The dipole moment μ_z of HBPH from density matrices under an energy cap

HBPH is linear, in the order H–B–P–H′ along z. It has B–H = 1.18 Å, B–P = 1.64 Å and P–H′ = 1.39 Å. Ĥ is the Coulomb Hamiltonian of 8 electrons (14 more are frozen) in 9 orbitals: 6σ² 7σ² 2π⁴ of Hartree–Fock (RHF) in cc-pVDZ, and the 5 virtual combinations closest to the STO-3G space. Its rounded integrals define a finite-basis problem, not the continuum one. Energies are in mEh, with totals counted from E(RHF) = −366.473 Eh. The Fock levels are 6σ −660 (31% on B), 7σ −572 (38% on B), 2π −337 (70% on P), 8σ 219, 3π 239 (70% on B), 9σ 572 (40% on B) and 10σ 963 (42% on B). Percentages are uncertified weights of orbitals on atoms and, below, of vectors in excitations i → a of the RHF determinant (only the largest are listed).

ψ is the lowest of 1436 ¹A₁ states (in C₂v), and A is the dipole moment μ_z, Σqz over all charges q, about the centre of nuclear charge (in D). Operators are projected on these states. Enclose ⟨A⟩ in ψ by semidefinite programs over the 570 elements of the one- and two-electron density matrices, given the electron number N, the spin S and an upper bound U on the energy. Bounds are rounded outwards. Widths are taken from the printed bounds; other table entries, intermediate steps and diagnostics use unrounded values.

The one-electron matrix of A has the rounded eigenvalues −8.43, −2.73, −1.94 (×2), 2.83, 5.61 (×2), 7.53, 11.95, and the frozen electrons add −12.03. Filling the unrounded ones from either end with 4 pairs gives A₋ = −42.2 ≤ A ≤ A₊ = 49.4. Shell by shell, RHF gives −12.033 (frozen electrons) + 2×1.909 (6σ) + 2×4.128 (7σ) + 4×0.210 (2π) ≈ 0.88. Every state has ⟨O†O⟩ ≥ 0 for O ~ aa (D), a†a† (Q) and a†a (G), and ⟨O†O + OO†⟩ ≥ 0 for aaa (T1) and a†aa (T2). For O ~ a†a that keep its spin and spatial symmetry, the eigenstate ψ also obeys 12 Brillouin equations ⟨[Ĥ, O]⟩ = 0 (B) and, being the lowest, stability, ⟨[O†, [Ĥ, O]]⟩ ≥ 0 (St). So ⟨A⟩ lies between the extremes of A over all density matrices that pass these tests and have ⟨Ĥ⟩ ≤ U; no gap is needed. With U = −79.59, from full CI, verified dual solutions give these intervals, whose widths are in units of 0.604, the distance from RHF's 0.878 to the uncertified true 1.482:
conditions | largest block | seconds | energy ≥ | ⟨A⟩ | width
D and occupations ≤ 2 | 21 | 0.67 | −2001 | [−21.4, 28.2] | 82
DQ | 21 | 0.92 | −835 | [−13.2, 15.8] | 48
DQG | 33 | 2.6 | −95 | [−1.1, 4.0] | 8.4
DQG + B | 33 | 2.4 | −95 | [0.8, 2.2] | 2.3
DQG + T1 + T2 | 245 | 98 | −80.00 | [1.08, 1.91] | 1.4
DQG + T1 + T2 + B | 245 | 99 | −80.00 | [1.39, 1.60] | 0.35

B removes 73% of the DQG width. It cannot raise the energy bound, since the relaxed set is closed under orbital rotations. T1 and T2 take the distance from that bound to U from 15.41 to 0.41, for which a square-root law predicts a width of 5.1×√(0.41/15.41) ≈ 0.83; it is 0.83. Keeping occupations between 0 and 2, DQG + B gives [0.2, 2.6] without D, [0.5, 2.3] without Q and [−8.5, 12.3] without G.

On states of this N and S, with the squares O†O sorted by O's spin, the DQG certificates read, with rounded multipliers, A + 1.1 ⪰ 0.0816(U − Ĥ) + squares, whose mean in ψ includes 61% from singlet G, 12% from singlet D and 11% from triplet G; and 4.0 − A ⪰ 0.0810(U − Ĥ) + squares, whose mean in ψ includes 66% from singlet G, 11% from singlet D and 11% from triplet G. DQG's extreme one-electron density matrices (uncertified) differ most in:
element | of A | at the minimum | in ψ | at the maximum
7σ–8σ | 3.4 | −0.149 | −0.033 | 0.058
2π–3π | 3.41 | −0.058 | 0.036 | 0.131
6σ–9σ | 1.28 | −0.054 | −0.002 | 0.035
6σ–8σ | 1.7 | −0.003 | 0.011 | 0.062
The minimum has |⟨[Ĥ, O]⟩| = 180 for the rotation of 7σ into 8σ, and a violated doublet T2 condition, led by a†(6σ) a(6σ) a(3π). The maximum has |⟨[Ĥ, O]⟩| = 170 for the rotation of 2π into 3π, and a violated doublet T2 condition, led by a†(3π) a(3π) a(2π).

Looser caps give these intervals, beside the extremes over genuine states under the same cap:
cap U | all ¹A₁ states (uncertified) | DQG | DQG + B | DQG + B + St
none | – | [−42.2, 49.4] | [−36.6, 43.7] | [−15.4, 21.2]
0 (RHF) | [−4.3, 7.2] | [−4.8, 7.7] | [−0.6, 3.6] | [−0.6, 3.6]
−73.7 (CISD) | [−0.1, 3.0] | [−1.5, 4.5] | [0.7, 2.4] | [0.7, 2.4]
−79.59 (full CI) | [1.451, 1.513] | [−1.1, 4.0] | [0.8, 2.2] | [0.8, 2.2]

Under the RHF and CISD caps, DQG + B gives a narrower interval than perfect knowledge of which density matrices belong to states would. With no cap, B and St leave 40% of DQG's interval, and B alone 88%. The RHF value, 0.878, is first excluded by DQG + T1 + T2, and DQG + T1 + T2 + B proves that correlation in this space raises ⟨A⟩ by 0.51 to 0.73 D. ⟨A⟩ is positive, as DQG + B is the first to prove, so that the H end is the negative one.